Two-mode Rabi model: bounds on ⟨a†a⟩

A doublet (σz = ±1, σ₊ = σ₋† = |↑⟩⟨↓|) couples to untruncated oscillators a and b. In units of a's quantum,
H = a†a + b†b + 0.5σz + 0.1(ab + a†b†)(σ₊ + σ₋).
Enclose ⟨a†a⟩ in the lowest of the states that H connects to |0,0,↓⟩ (no quanta in a, none in b).

Bounds are rounded outwards (lower ones down, upper ones up), and pivots are rounded down. Widths come from the printed numbers.

abσ₊ annihilates |0,0,↓⟩, and a†b†σ₊ and a†b†σ₋ alternately generate |0,0,↓⟩, |1,1,↑⟩, |2,2,↓⟩, |3,3,↑⟩, |4,4,↓⟩, …. In this chain d(n) = ⟨n|H|n⟩ and β(n) = ⟨n−1|H|n⟩², counting sites from 0.
|2j,2j,↓⟩: d(2j) = 2j + 2j − 0.5 = 4j − 0.5, β(2j) = 0.01(2j)².
|2j+1,2j+1,↑⟩: d(2j+1) = (2j+1) + (2j+1) + 0.5 = 4j + 2.5, β(2j+1) = 0.01(2j+1)².
Thus d = −0.5, 2.5, 3.5, 6.5, 7.5, 10.5, 11.5, 14.5, … and β = 0, 0.01, 0.04, 0.09, 0.16, 0.25, 0.36, 0.49, ….

The lowest state is a trial state for H + εa†a, whose lowest level therefore obeys E(ε) ≤ E(0) + ε⟨a†a⟩. So E(0) is needed from above, and E(±ε) from below. The state ψ = (100, −3) has Σψ² = 10009 and Σdψ² = −5000 + 22.5 = −4977.5, and the links subtract 2(300√0.01) ≥ 60, so ⟨H⟩ ≤ (−4977.5 − 60)/10009 ≤ −0.5032. Its own value of a†a, (9)/10009 ≈ 8.99e-4, is no bound.

For ε = 0.05, d(2j) = 4.1j − 0.5 and d(2j+1) = 4.1j + 2.55. For any weight q > 0, a link can lower the energy by at most qψ(n)² + (β/q)ψ(n−1)², by a completed square. So H ≥ diag R, with R(n) = d(n) − q(n) − β(n+1)/q(n+1) and q(0) = 0. The weights q(2j) = 1.6(2j) and q(2j+1) = 1.6(2j+1) give
R(2j) = 4.1j − 0.5 − 1.6(2j) − 0.00625(2j+1) = 0.8875j − 0.50625,
R(2j+1) = 4.1j + 2.55 − 1.6(2j+1) − 0.00625(2j+2) = 0.8875j + 0.9375.
Beyond site 3, R(n) ≥ R(4) = 1.26875 ≥ x = −0.5034, so there the pivots of H − x, eliminated inwards by p(n) = d(n) − x − β(n+1)/p(n+1), are at least q(n). From q(4) = 6.4, rounding down:
p(3): 7.1534 − 0.16/6.4 → 7.1284
p(2): 4.1034 − 0.09/7.1284 → 4.0907
p(1): 3.0534 − 0.04/4.0907 → 3.0436
p(0): 0.0034 − 0.01/3.0436 → 0.0001
All are positive, so E(0.05) ≥ −0.5034.

For ε = −0.05, d(2j) = 3.9j − 0.5 and d(2j+1) = 3.9j + 2.45. The same q gives R(2j) = 0.6875j − 0.50625 and R(2j+1) = 0.6875j + 0.8375. Beyond site 3, R(n) ≥ R(4) = 0.86875 ≥ x = −0.5035, and from q(4) = 6.4:
p(3): 6.8535 − 0.16/6.4 → 6.8285
p(2): 3.9035 − 0.09/6.8285 → 3.8903
p(1): 2.9535 − 0.04/3.8903 → 2.9432
p(0): 0.0035 − 0.01/2.9432 → 0.0001
So E(−0.05) ≥ −0.5035.

Hence ⟨a†a⟩ ≥ (−0.5034 + 0.5032)/0.05 = −0.004 (which is trivial) and ⟨a†a⟩ ≤ (−0.5032 + 0.5035)/0.05 = 0.006. With more digits in the energies, and ⟨a†a⟩ ≈ 0.00112 as the scale:
last site kept | ε | lower | upper | width/⟨a†a⟩
1 | ±0.1 | 0.00094 | 0.00130 | 0.32
1 | ±0.01 | −0.0003 | 0.0026 | 2.6
1 | ±0.001 | −0.013 | 0.016 | 26
3 | ±0.1 | 0.001083 | 0.001160 | 0.069
3 | ±0.01 | 0.0011166 | 0.0011243 | 0.0069
3 | ±0.001 | 0.0011199 | 0.0011210 | 9.8e-4
5 | ±0.1 | 0.001083 | 0.001160 | 0.069
5 | ±0.01 | 0.0011166 | 0.0011243 | 0.0069
5 | ±0.001 | 0.00112000 | 0.00112090 | 8.0e-4

The curvature −E″(0) ≈ 7.6e-4 adds about 7.6e-4|ε| to the width at small ε, while errors in the energies are divided by |ε|. From the row with last site 5 and ε = ±0.001, 0.00112000 ≤ ⟨a†a⟩ ≤ 0.00112090.